Delsarte–Yudin and Cohn–Woo three-point bounds for 58 particles on the sphere S⁵ with the Riesz repulsion 1/r²

N = 58 classical particles lie on the unit sphere in ℝ⁶, and r is the chord between two. The energy E sums 1/r² over all 1653 pairs, and E₀ is its minimum.

Bounds are rounded outwards (lower ones down, upper ones up) after allowing for numerical error, which can move even a round value. The percentages that pairs and triples leave or close come from the printed bounds.

With t = x·y = 1 − r²/2, a pair has f(t) = 1/(2 − 2t). The zonal polynomials of S⁵ are P₁ = t, P₂ = (6t² − 1)/5, P₃ = (8t³ − 3t)/5, P₄ = (80t⁴ − 48t² + 3)/35, P₅ = (24t⁵ − 20t³ + 3t)/7, P₆ = (112t⁶ − 120t⁴ + 30t² − 1)/21, … By the addition theorem, each structure factor S_k = 1 + (1/29) Σ_pairs P_k(t) is a sum of squares. For h = Σ c_k P_k,
E = 1682 c₀ − 29 h(1) + Σ_pairs (f − h) + 29 Σ_(k≥1) c_k S_k,
so E₀ ≥ 1682 c₀ − 29 h(1) if h ≤ f and c₁, c₂, … ≥ 0.

Where should h touch f? The uniform moments are ⟨t^j⟩ = 0, 1/6, 0, 1/16, 0, 1/32, … If S₁ to S_m vanished, a particle's 57 partners would have Σ t^j = 58⟨t^j⟩ − 1 = −1, 26/3, −1, 21/8, −1, 13/16, … up to j = m. Rule m, the Gauss or Radau quadrature for these sums, puts w partners at each root t of a polynomial. As f's derivatives are nonnegative, its Hermite interpolant there is an h ≤ f. Each has c_k ≥ 0, and proves E₀ ≥ 29 Σ w f. The last column is the rule's own 1 + Σ w P_(m+1)(t), which no real configuration can make negative. All entries are calculated from the unrounded t and w.
m | polynomial | t (w) | f(t) | lower bound | S_(m+1)
1 | 57t + 1 | −0.018 (57) | 0.4914 | 812 | −10
2 | (t + 1)(168t − 23) | −1 (7.74), 0.137 (49.26) | 0.2500, 0.5793 | 883.6 | −11
3 | 153t² + 15t − 23 | −0.440 (26.2), 0.342 (30.8) | 0.3473, 0.7596 | 942.2 | −2.8
4 | (t + 1)(184t² − 16t − 23) | −1 (1.69), −0.313 (30.06), 0.400 (25.25) | 0.2500, 0.3809, 0.8329 | 954.18 | −1.8
5 | 248t³ + 120t² − 63t − 15 | −0.720 (6.81), −0.195 (28.33), 0.431 (21.86) | 0.2907, 0.4184, 0.8788 | 958.31 | 1.5
At m = 6, the rule has a root outside (−1, 1). Rule 5 has S₇ = 3.2, S₈ = 0.40, S₉ = −0.51, S₁₀ = 1.4, S₁₁ = 1.3. Imposing S_k ≥ 0 up to k = 20 gives 958.57.

For an explicit h of degree 5, round the nodes to −0.7, −0.7, −0.2, −0.2, 0.4, 0.4 (doubled where h is tangent). Calculated unrounded and shown to 5 decimals, f's divided differences are
order 0: 0.29412, 0.29412, 0.41667, 0.41667, 0.83333, 0.83333
order 1: 0.17301, 0.2451, 0.34722, 0.69444, 1.38889
order 2: 0.14418, 0.20425, 0.5787, 1.15741
order 3: 0.12015, 0.34041, 0.96451
order 4: 0.20024, 0.56736
order 5: 0.33374
h = 0.29412 + 0.17301(t + 0.7) + 0.14418(t + 0.7)² + 0.12015(t + 0.7)²(t + 0.2) + 0.20024(t + 0.7)²(t + 0.2)² + 0.33374(t + 0.7)²(t + 0.2)²(t − 0.4)
= 0.49895 + 0.49073t + 0.49327t² + 0.60407t³ + 0.66748t⁴ + 0.33374t⁵
= 0.62288 + 0.77983 P₁ + 0.74479 P₂ + 0.55136 P₃ + 0.29202 P₄ + 0.09734 P₅.
Here f − h = (t + 0.7)²(t + 0.2)²(t − 0.4)² f⁽⁶⁾(ξ)/720 ≥ 0, h(1) = 3.0882 and E₀ ≥ 958.1.

Could real particles follow rule 5? Call its shells A, B, C. The polynomials ℓ_a = Σ ℓ_ak P_k that are 1 on shell a and 0 on the others are 0.1368 − 0.3907 P₁ + 1.3787 P₂, 0.4371 − 0.8792 P₁ − 2.5353 P₂, 0.4261 + 1.2699 P₁ + 1.1567 P₂. Sums of their products would be uniform averages, so a pair in shell c, at t, would carry 58 Σ ℓ_ak ℓ_bk P_k(t)/n_k − ℓ_a(1)δ_bc − ℓ_b(1)δ_ac triangles with the other sides a and b, where n_k = 1, 6, 20 counts harmonics. The table uses the unrounded t and ℓ, and takes each triangle on one of its sides.
ab on c | Gram determinant | count
AA on A | −1.302 | 0.1
AB on A | −0.277 | −0.225
AC on A | 0.224 | 5.932
BB on A | 0.351 | 13.572
BC on A | 0.379 | 14.985
CC on A | −0.158 | 0.944
BB on B | 0.871 | 12.703
BC on B | 0.771 | 11.367
CC on B | 0.518 | 6.893
CC on C | 0.603 | 11.633
The count is negative for AB on A. The count is positive, although a negative determinant forbids the triangle, for AA on A and CC on A.

For three distinct particles x, y, z let u = x·y, v = x·z, p = y·z − uv and q = (1 − u²)(1 − v²). The zonal polynomials of the azimuths about x become Q₀ = 1, Q₁ = p, Q₂ = (5p² − q)/4, Q₃ = (7p³ − 3pq)/4, Q₄ = (21p⁴ − 14p²q + q²)/8, Q₅ = (33p⁵ − 30p³q + 5pq²)/8, … Averaged over triples, M_k[i, j] = 56⟨u^i v^j Q_k⟩ + ⟨u^(i+j) (1 − u²)^k⟩ is positive semidefinite, by the same addition theorem, and the Gram determinant requires q ≥ p². A semidefinite program adds this up to total degree D, and interval arithmetic verifies its bound.
D | moments | nearest shells t (w) with w > 0.06, uncertified | lower bound | seconds
10 | 66 | −0.75 (5.2), −0.37 (9.2), −0.14 (21.2), 0.42 (2.7), 0.44 (18.6) | 958.58 | 0.3
12 | 101 | …, −0.4 (7.4), −0.16 (22.6), 0.18 (0.8), 0.43 (20.5), 0.51 (0.6) | 958.68 | 0.6
14 | 146 | …, −0.58 (4.8), −0.31 (7.9), −0.14 (19.7), 0.31 (2.1), 0.44 (19.6) | 958.86 | 7.3
16 | 203 | …, −0.41 (7.3), −0.19 (15.3), −0.06 (7.8), 0.38 (7), 0.46 (14.3) | 959.05 | 43

The best of 1000 numerical descents has, numerically, 9 kinds of site, with t from −0.998 to 0.552. Its verified energy gives 959.05 ≤ E₀ ≤ 960.25. Random positions average 1102.0, so the correlation energy (the amount that the upper bound saves) is 141.8. Pairs alone leave 1.2% of the correlation energy. Triples close 0.6% of that at D = 10, 6.5% at D = 12, 17.3% at D = 14 and 28.6% at D = 16, leaving 0.85%.

At D = 14 the gain over pairs (uncertified) falls to 88% without M₀, 33% without M₁, 28% without M₂, 44% without M₃, 94% without M₄ and 80% without M₅. It stays above 95% without q ≥ p². These tests don't cover the other constraints. At D = 16, S₁ to S₉ are 0, 0.00078, 0, 0.0043, 0.0021, 1.8, 2.5, 0.65, 0.13 in the relaxed optimum (where 0 means under 10⁻⁴) and 4.4×10⁻¹¹, 0.00097, 0.00087, 0.032, 0.089, 1.9, 2.1, 0.78, 0.33 in the trial. On the trial, the certificate's slack comes from penalized triangles (25%), M₄ (20%), M₃ (16%), M₂ (13%), M₅ (12%) and smaller terms (14%). No pair's slack can exceed the gap, so interval bounds on it show that a ground state has every r ≥ 0.33.